Laser alignment of pyrazole-1-carbaldehyde at 30 GW/cm²

Treat pyrazole-1-carbaldehyde (SMILES O=Cn1cccn1), with the dihedral N–N–C–O near 180°, as a rigid rotor with polarizabilities 13.37, 9.52 and 5.66 Å³ along its principal axes of inertia a, b and c (B3LYP/def2-SVPD), in a linearly polarized, nonresonant laser. With no angular momentum about the polarization, a state is a function of the polarization's direction n = (x, y, z) in that frame. In GHz, with L = −i n×∇ on the unit sphere, rounded rotational constants, a coupling of 0.3163 per Å³·GW/cm² and an isotropic shift dropped,

H = 8.24 L_x² + 2.2 L_y² + 1.73 L_z² − 73.2x² − 36.6y².

Ignoring nuclear spin, bound the ground level E, the distance δ to the lowest level that is odd under n → −n, and the alignment ⟨x²⟩. All claims are about this model, not about experiment.

Bounds, including derived ones, are rounded outwards (lower ones down, upper ones up). Percentages come from the printed numbers.

Write X = x², Y = y² and Z = z², so that X + Y + Z = 1. Since ‖(iL_x − w·yz)ψ‖² ≥ 0, L_x² ≥ w(Z − Y) − w²YZ for any real w, and cyclically for the other axes. The choices w = (−0.8, 5, −4.22) give

8.24 L_x² ≥ −6.592(Z − Y) − 5.2736YZ,
2.2 L_y² ≥ 11(X − Z) − 55ZX,
1.73 L_z² ≥ −7.3006(Y − X) − 30.808532XY,

so H ≥ U ≈ −54.899X − 37.309Y − 17.592Z − 5.274YZ − 55ZX − 30.809XY. A quadratic on a triangle is lowest at a corner, or at a stationary point of an edge or of the inside. The corners give −54.899, −37.309 and −17.592, and the stationary points −56.322 at (0.839, 0, 0.161), −56.317 at (0.785, 0.215, 0) and −56.335 at (0.812, 0.1, 0.088). Hence E ≥ −56.34, where the potential alone gives −73.2.

The table shows what each square is worth, with the other w's optimized again. If the w's add to zero, U is the local energy of the exponential of a quadratic form, as in Barta's method. Slack is the distance to the best upper bound below, −54.624764915, relative to the zero-point energy 18.6.

choice | bound | slack
all three free | −56.34 | 9.2%
sum zero: (−0.79, 5, −4.21) | −56.34 | 9.2%
without 8.24 L_x² | −56.53 | 10%
without 2.2 L_y² | −63.31 | 47%
without 1.73 L_z² | −60.22 | 30%

Here the third free parameter gains almost nothing over Barta's form.

From above, |x|⁴ has ⟨x²⟩ = 9/11 and energy 3.93·16/7 − 73.2·9/11 − 36.6/11, so E ≤ −54.23, too high by 2.1% of the zero-point energy. To converge, keep the spherical harmonics of one parity up to degree J (Ritz's upper bound), and among the rest replace the potential by −73.2. That lowers H and leaves only degree J + 2 coupled, while higher degrees lie above 1.73(J + 4)(J + 5) − 73.2.

J (even, odd) | E | odd level | δ | time
0, 1 | [−70, −36] | [−64, −47] | [−28, 23] | 10 ms
2, 3 | [−57.2, −52.3] | [−54.98, −54.01] | [−2.7, 3.2] | 10 ms
4, 5 | [−54.68, −54.52] | [−54.587, −54.566] | [−0.07, 0.12] | 10 ms
6, 7 | [−54.6252, −54.6231] | [−54.58163, −54.58145] | [0.0414, 0.0438] | 20 ms
8, 9 | [−54.624767, −54.624754] | [−54.58159472, −54.58159400] | [0.043159, 0.043173] | 30 ms
10, 11 | [−54.624764952, −54.624764915] | [−54.581594638, −54.581594634] | [0.0431702, 0.0431704] | 40 ms

This passes the three squares at J = 4. Without the laser δ would be 3.93, so it is now 0.011 of that. E is concave in the coefficient 73.2 of −x², with slope −⟨x²⟩. It is at least −54.0626 at 72.5 and −55.188 at 73.9, and at most −54.6247 midway. So (−54.0626 + 54.6247)/0.7 ≤ ⟨x²⟩ ≤ (−54.6247 + 55.188)/0.7, and the a axis of pyrazole-1-carbaldehyde has 0.8030 ≤ ⟨x²⟩ ≤ 0.8048. The last Ritz state has means (0.804, 0.106, 0.091) for (X, Y, Z), uncertified.

Gaps and ratios use the printed bounds unless stated. Intermediate decimals and uncertified values are each rounded from full precision.